Three lower bounds compared for a Coulomb-plus-quadratic potential in two dimensions

(a) A particle in two dimensions has H = −∇² + V with V = 9r² − 2/r (ħ²/2m = 1). E₀ is its lowest energy with angular momentum ℓ = 2. Bound E₀ by a solvable potential, by a factorization and by Temple's inequality.
(b) As in (a), with V = 9r² − 16/r.

Bounds are rounded outwards (lower ones down, upper ones up), and energy variances are rounded up. Gaps, percentages and ratios of misses come from the rounded numbers as printed.

(a) Writing ψ = r²e^(2iθ)f(r) makes f a radial function in 6 dimensions, with ∇²f = f″ + 5f′/r and weight r⁵.

The isotonic potential V₀ = 9r² − 19/(25r²) has levels eₙ = 3(4n + 28/5). Since
  r²(V − V₀ + 25/19) = 25r²/19 − 2r + 19/25 = (25/19)(r − 19/25)² ≥ 0
min–max gives E₀ ≥ 84/5 − 25/19 = 1471/95.

For real W(r), integrating ‖f′ + Wf‖² by parts gives H = A†A + U, with A = d/dr + W and U = V + div W − W², where div W = W′ + 5W/r (it is enough to treat f that vanish near r = 0). As A†A ≥ 0, E₀ ≥ inf U, and a number lies under U if the difference can be written with no negative term. With W = br + a, U = (9 − b²)r² − 2abr + 6b − a² + (5a − 2)/r, and inf U is largest near a = 0.400 and b = 2.80. For W = 14r/5 + 2/5,
  div W = 84/5 + 2/r and W² = 196r²/25 + 56r/25 + 4/25
  U = 29r²/25 − 56r/25 + 416/25
  U − 2256/145 = 29r²/25 − 56r/25 + 784/725 = (29/25)(r − 28/29)² ≥ 0
so E₀ ≥ 2256/145 > 15.55.

Let E₁ be the next level in this sector. The isotonic potential V₀ = 9r² − 15/(16r²) has levels eₙ = 3(4n + 11/2). Since
  r²(V − V₀ + 8/7) = 8r²/7 − 2r + 15/16 = (8/7)(r − 7/8)² + 1/16 ≥ 0
min–max gives E₁ ≥ 57/2 − 8/7 = 383/14 > 27. If E₁ ≥ ρ, then (H − E₀)(H − ρ) ≥ 0, so a state of mean energy η < ρ and variance σ² gives Temple's bounds η − σ²/(ρ − η) ≤ E₀ ≤ η.

For f = φ = r e^(−9r/2), (H + 81/4)f = (9r² + 59/(2r) − 5/r²)φ. Averaging over the normalized φ², ⟨rⁿ⁺¹⟩/⟨rⁿ⟩ = (n + 8)/9, so ⟨1/r⁴⟩ = 2187/280, ⟨1/r³⟩ = 243/70, ⟨1/r²⟩ = 27/14, ⟨1/r⟩ = 9/7, ⟨r⟩ = 8/9, ⟨r²⟩ = 8/9 and ⟨r⁴⟩ = 880/729. Then
  (f, (H + 81/4)f) = ⟨9r² + 59/(2r) − 5/r²⟩ = 8 + 531/14 − 135/14 = 254/7
  ‖(H + 81/4)f‖² = ⟨81r⁴ + 531r − 90 + 3481/(4r²) − 295/r³ + 25/r⁴⟩ = 880/9 + 472 − 90 + 93987/56 − 14337/14 + 10935/56 = 334987/252
so η = −81/4 + 254/7 = 449/28 and σ² = 334987/252 − (254/7)² < 12.7. Thus E₀ ≥ 449/28 − 12.7/(27 − 449/28) > 14.87.

So 15.55 ≤ E₀ ≤ 16.04, a gap of 5.1% of the kinetic energy (9.62). Numerically (uncertified) E₀ ≈ 15.651. On the same scale the lower bounds 15.48, 15.55 and 14.87 miss it by 1.8%, 1.0% and 8.1%, and the upper by 4.0%. Here the factorization comes 0.171/0.101 ≈ 1.7 times closer than the solvable potential.

(b) The Coulomb potential V₀ = −20/r has levels eₙ = −400/(2n + 5)². Since
  r(V − V₀ − 39/4) = 9r³ − 39r/4 + 4 = 9r(r − 1/2)² + 9(r − 2/3)² ≥ 0
min–max gives E₀ ≥ −16 + 39/4 = −25/4.

With W = kr + b + a/r, U = (9 − k²)r² − 2bkr − 2ak − b² + 6k + (−2ab + 5b − 16)/r + (4a − a²)/r², and inf U is largest near a = 0.0994, b = 2.67 and k = 2.07. For W = 2r + 11/4 + 3/(40r),
  div W = 12 + 55/(4r) + 3/(10r²) and W² = 4r² + 11r + 629/80 + 33/(80r) + 9/(1600r²)
  U = 5r² − 11r + 331/80 − 213/(80r) + 471/(1600r²)
  r²(U + 13/3) = 5r⁴ − 11r³ + 2033r²/240 − 213r/80 + 471/1600 = (r − 3/10)²[5(r − 4/5)² + 1/240] + (1/60)(r − 3/5)² ≥ 0
so E₀ ≥ −13/3 > −4.334.

The Coulomb potential V₀ = −30/r has levels eₙ = −900/(2n + 5)². Since
  r(V − V₀ − 45/2) = 9r³ − 45r/2 + 14 = 9r(r − 1)² + 18(r − 7/8)² + 7/32 ≥ 0
min–max gives E₁ ≥ −900/49 + 45/2 = 405/98 > 4.

For f = (1 + 2r)φ with φ = e^(−5r), (H + 4)f = (18r³ + 9r² − 42r + 17 − 1/r)φ. Averaging over the normalized φ², ⟨rⁿ⁺¹⟩/⟨rⁿ⟩ = (n + 6)/10, so ⟨1/r²⟩ = 5, ⟨1/r⟩ = 2, ⟨r⟩ = 3/5, ⟨r²⟩ = 21/50, ⟨r³⟩ = 42/125, ⟨r⁴⟩ = 189/625, ⟨r⁵⟩ = 189/625 and ⟨r⁶⟩ = 2079/6250. Then
  ‖f‖² = ⟨4r² + 4r + 1⟩ = 42/25 + 12/5 + 1 = 127/25
  (f, (H + 4)f) = ⟨36r⁴ + 36r³ − 75r² − 8r + 15 − 1/r⟩ = 6804/625 + 1512/125 − 63/2 − 24/5 + 15 − 2 = −397/1250
  ‖(H + 4)f‖² = ⟨324r⁶ + 324r⁵ − 1431r⁴ − 144r³ + 2034r² − 1446r + 373 − 34/r + 1/r²⟩ = 336798/3125 + 61236/625 − 270459/625 − 6048/125 + 21357/25 − 4338/5 + 373 − 68 + 5 = 66608/3125
so η = −4 + (−397/1250)/(127/25) = −25797/6350 and σ² = (66608/3125)/(127/25) − (397/6350)² < 4.2. Thus E₀ ≥ −25797/6350 − 4.2/(4 + 25797/6350) > −4.584.

So −4.334 ≤ E₀ ≤ −4.062, a gap of 1.5% of the kinetic energy (18.3). Numerically (uncertified) E₀ ≈ −4.2419. On the same scale the lower bounds −6.250, −4.334 and −4.584 miss it by 11%, 0.50% and 1.9%, and the upper by 0.98%. Here the factorization comes 0.3421/0.0921 ≈ 3.7 times closer than Temple's inequality.